Ra⁴¹⁺ with a weaker or stronger exclusion principle

Ra⁴¹⁺ (silver-like radium) has 47 electrons and a fixed nucleus, with H = Σᵢ(−½∇ᵢ² − 88/rᵢ) + W (continuum, nonrelativistic, atomic units), where W sums 1/rᵢⱼ over 1081 pairs. Suppose that the electrons were fermions with g spin states: g = 2 is the real case, and g = 47 has the same lowest energy as bosons. Bound the lowest energy E(g) for g = 1, 2, 3, 4, 12 and 47.

Bounds on energies and on their ratios are rounded outwards (lower ones down, upper ones up). Gaps and percentages come from the printed numbers.

Without W, shell n holds gn² particles at −3872/n²:

g | shell populations | Σ 1/(2n²) | E(g) ≥
1 | 1, 4, 9, 16, 17 | 117/50 | −18121
2 | 2, 8, 18, 19 | 115/32 | −27830
3 | 3, 12, 27, 5 | 149/32 | −36058
4 | 4, 16, 27 | 11/2 | −42592
12 | 12, 35 | 83/8 | −80344
47 | 47 | 47/2 | −181984

Smearing the 47 electrons to Gaussians of width s lowers their repulsion, and their difference from a screening charge (charges q shaped like exp(−r²/a²)) has a positive Coulomb energy. Dropping that square gives Onsager's inequality W ≥ Σᵢu(rᵢ) − D, with u(r) = maxₛ[Σq erf(r/√(a² + s²))/r − 1/(√(2π)s)] and D = ΣΣqq′/√(π(a² + a′²)). That leaves independent electrons, whose lowest levels we add up. This holds for every g, with g(2l + 1) places in each level of −½∇² − 88/r + u.

For g = 1, (q, a) = (1.6, 0.026), (5.4, 0.071), (15.9, 0.18), (24.1, 0.45) gives D ≤ 3376.83 and, per electron, the lower bounds 1s −3602.19, 2s −740.85, 2p³ −731.64, 3s −255.18, 3p³ −249.62, 3d⁵ −238.61, 4s −111.97, 4p³ −108.83, 4d⁵ −102.70, 4f⁷ −94.00, 5s −59.39, 5p³ −57.68, 5d⁵ −54.39, 5f⁷ −49.87, 5g −44.57, so E(1) ≥ −11243.05 − 3376.83 ≥ −14620. Hartree–Fock for 1s 2s 2p³ 3s 3p³ 3d⁵ 4s 4p³ 4d⁵ 4f⁷ 5s 5p³ 5d⁵ 5f⁷ 5g gives E(1) ≤ −14471.

For g = 2, (q, a) = (1.7, 0.016), (5.3, 0.046), (15.9, 0.11), (24.2, 0.3) gives D ≤ 5282.16 (the unrounded sum of self-energies near 72.1, 244, 917, 779 and cross terms near 209, 274, 155, 798, 477, 1359) and, per electron, the lower bounds 1s² −3456.72, 2s² −652.50, 2p⁶ −634.07, 3s² −211.47, 3p⁶ −202.45, 3d¹⁰ −185.24, 4s² −93.09, 4p⁶ −88.92, 4d¹⁰ −81.24, 4f −71.50, so E(2) ≥ −17116.50 − 5282.16 ≥ −22399. Hartree–Fock for [Kr] 4d¹⁰ 4f gives E(2) ≤ −22084.

For g = 3, (q, a) = (2.2, 0.014), (8.6, 0.046), (25.3, 0.13), (10.8, 0.29) gives D ≤ 7028.26 and, per electron, the lower bounds 1s³ −3346.06, 2s³ −590.61, 2p⁹ −565.31, 3s³ −184.50, 3p⁹ −173.32, 3d¹⁵ −152.35, 4s³ −84.80, 4p² −80.19, so E(3) ≥ −21711.21 − 7028.26 ≥ −28740. Hartree–Fock for 1s³ 2s³ 2p⁹ 3s³ 3p⁹ 3d¹⁵ 4s³ 4p² gives E(3) ≤ −28269.

For g = 4, (q, a) = (3.1, 0.014), (11.7, 0.047), (20.5, 0.13), (11.8, 0.21) gives D ≤ 8355.97 and, per electron, the lower bounds 1s⁴ −3255.87, 2s⁴ −551.98, 2p¹² −520.37, 3s⁴ −171.10, 3p¹² −158.83, 3d¹¹ −137.04, so E(4) ≥ −25573.64 − 8355.97 ≥ −33930. Hartree–Fock for 1s⁴ 2s⁴ 2p¹² 3s⁴ 3p¹² 3d¹¹ gives E(4) ≤ −33335.

For g = 12, (q, a) = (3.1, 0.0085), (7.3, 0.017), (18.3, 0.054), (18.2, 0.09) gives D ≤ 16742.87 and, per electron, the lower bounds 1s¹² −2796.76, 2s¹² −399.92, 2p²³ −344.81, so E(12) ≥ −46290.79 − 16742.87 ≥ −63034. Hartree–Fock for 1s¹² 2s¹² 2p²³ gives E(12) ≤ −61625.

For g = 47, (q, a) = (5.6, 0.0071), (25, 0.015), (16.3, 0.03) gives D ≤ 48486.91 (the unrounded sum of self-energies near 1762, 16623, 3533 and cross terms near 9519, 3341, 13709) and, per electron, the lower bounds 1s⁴⁷ −1784.47, so E(47) ≥ −83870.09 − 48486.91 ≥ −132357. Hartree–Fock for 1s⁴⁷ gives E(47) ≤ −128084. By hand, 47 copies of exp(−ζr) with ζ = 88 − 5 × 46/16 = 73.625 give −47ζ²/2 ≤ −127385.

Each gap, split by evaluating the steps in the determinant, against its exchange and self-interaction energy X (uncertified):

g | gap | gap/upper bound's size | smearing loss | dropped square | the rest | X | gap/X
1 | 149 | 1.0% | 55 | 92 | 2 | 265 | 0.56
2 | 315 | 1.4% | 138 | 175 | 2 | 332 | 0.95
3 | 471 | 1.7% | 212 | 255 | 4 | 387 | 1.2
4 | 595 | 1.8% | 269 | 321 | 5 | 424 | 1.4
12 | 1409 | 2.3% | 612 | 787 | 10 | 615 | 2.3
47 | 4273 | 3.3% | 1704 | 2536 | 33 | 1050 | 4.1

Thomas–Fermi theory would make E proportional to g^(2/3), which ratios of the bounds can test.

g | (g/2)^(2/3) | E(g)/E(2), certified | that scaling is
1 | 0.630 | 0.646 to 0.663 | too small
3 | 1.310 | 1.262 to 1.302 | too large
4 | 1.587 | 1.488 to 1.537 | too large
12 | 3.302 | 2.751 to 2.855 | too large
47 | 8.204 | 5.718 to 5.994 | too large

So the exclusion principle costs Ra⁴¹⁺ between 105685 and 110273 hartree.